Ground-state phase diagram of the Ising model on the rectangular lattice

The infinite rectangular lattice consists of the integer points (x, y), with metric R² = x² + 2y². Each site has a spin σ = ±1, and H = Σ J σᵢσⱼ, counting each pair once, with couplings labelled by symmetry class.

class | R² | example | pairs per site
1 | 1 | (0,0) to (1,0) | 1
2 | 2 | (0,0) to (0,1) | 1
4 | 4 | (0,0) to (2,0) | 1
7′ | 9 | (0,0) to (3,0) | 1

Bound the ground-state energy per site, E₀, for all real J₁, J₂, J₄ and J₇′.

With spatial averages C = ⟨σᵢσⱼ⟩, the energy per site is E = J₁C₁ + J₂C₂ + J₄C₄ + J₇′C₇′. An inequality that holds in every state of a small cluster can be averaged over all the cluster's symmetry images. That makes it a linear constraint on these moments in any configuration, periodic or not. Below, a, b, c, … are the values on a cluster's sites, in order, and brackets give the classes of their pairs.

On the straight row a (0,0), b (1,0), c (2,0) [ab, bc in class 1; ac in 4], ⟨(a−b+c)²⟩ = 3 − 4C₁ + 2C₄ ≥ 1, as the sum is odd, so L₁ = 1 − 2C₁ + C₄ ≥ 0.
On the straight row a (0,0), b (1,0), c (3,0) [ab in 1; bc in 4; ac in 7′], (a−b+c)² ≥ 1 gives L₂ = 1 − C₁ − C₄ + C₇′ ≥ 0.
On the sites of L₂, (b+c−a)² ≥ 1 gives L₃ = 1 − C₁ + C₄ − C₇′ ≥ 0.
On the sites of L₂, (a+b−c)² ≥ 1 gives L₄ = 1 + C₁ − C₄ − C₇′ ≥ 0.
On the sites of L₂, (a+b+c)² ≥ 1 gives L₅ = 1 + C₁ + C₄ + C₇′ ≥ 0.
On the sites of L₁, (a+b+c)² ≥ 1 gives L₆ = 1 + 2C₁ + C₄ ≥ 0.

These, with the obvious 1 + C₂ ≥ 0 and 1 − C₂ ≥ 0, enclose a polytope with 10 vertices. As E is linear, its least value at a vertex bounds E₀ from below.

vertex | k with Lₖ = 0 | C₁ | C₂ | C₄ | C₇′ | E
I | 1, 2, 3, 4 | 1 | 1 | 1 | 1 | J₁ + J₂ + J₄ + J₇′
II | 1, 2, 3, 4 | 1 | −1 | 1 | 1 | J₁ − J₂ + J₄ + J₇′
III | 2, 4, 5, 6 | −1 | 1 | 1 | −1 | J₂ + J₄ − J₁ − J₇′
IV | 2, 4, 5, 6 | −1 | −1 | 1 | −1 | J₄ − J₁ − J₂ − J₇′
V | 3, 4, 6 | −1/3 | 1 | −1/3 | 1 | (3J₂ + 3J₇′ − J₁ − J₄)/3
VI | 1, 3, 5, 6 | 0 | 1 | −1 | 0 | J₂ − J₄
VII | 1, 3, 5, 6 | 0 | −1 | −1 | 0 | −J₂ − J₄
VIII | 1, 2, 5 | 1/3 | 1 | −1/3 | −1 | (J₁ + 3J₂ − J₄ − 3J₇′)/3
IX | 1, 2, 5 | 1/3 | −1 | −1/3 | −1 | (J₁ − 3J₂ − J₄ − 3J₇′)/3
X | 3, 4, 6 | −1/3 | −1 | −1/3 | 1 | (3J₇′ − J₁ − 3J₂ − J₄)/3

Periodic structures realize these:
I: σ = +1 everywhere.
II: σ = −1 only where y ≡ 0 mod 2 (2-site cell).
III: σ = −1 only where x ≡ 0 mod 2 (2-site cell).
IV: σ = −1 only where x + y ≡ 0 mod 2 (2-site cell).
V: σ = −1 only where x ≡ 0 mod 3 (3-site cell).
VI: σ = −1 only where x ≡ 0, 1 mod 4 (4-site cell).
VII: σ = −1 only where x + 2y ≡ 0, 1 mod 4 (4-site cell).
VIII: σ = −1 only where x ≡ 0, 1, 2 mod 6 (6-site cell).
IX: σ = −1 only where x + 3y ≡ 0, 1, 2 mod 6 (6-site cell).
X: σ = −1 only where 2x + 3y ≡ 0, 1, 2 mod 6 (6-site cell).

As all 10 are realized, the bound is always exact. A realized vertex is a ground state wherever no adjacent vertex (in brackets) is lower, for example:
VIII: J₁ + 2J₄ + 3J₇′ ≥ 0 (I), J₄ ≥ J₁ (III), 3J₇′ ≥ J₁ + 2J₄ (VI), J₂ ≤ 0 (IX).
IX: J₁ + 2J₄ + 3J₇′ ≥ 0 (II), J₄ ≥ J₁ (IV), 3J₇′ ≥ J₁ + 2J₄ (VII), J₂ ≥ 0 (VIII).
X: J₁ + J₄ ≥ 0 (II), 2J₄ ≥ J₁ + 3J₇′ (IV), J₂ ≥ 0 (V), J₁ ≥ 2J₄ + 3J₇′ (VII).

The last table starts from the box in which each moment has its own range, and admits the Lₖ by cluster size. It counts the region's vertices and those that a structure realizes. The searches whose results were kept took 0.4 s.

inequalities | vertices | realized | relative volume
none | 16 | 4 | 4.50
up to 3 sites | 10 | 10 | 1.00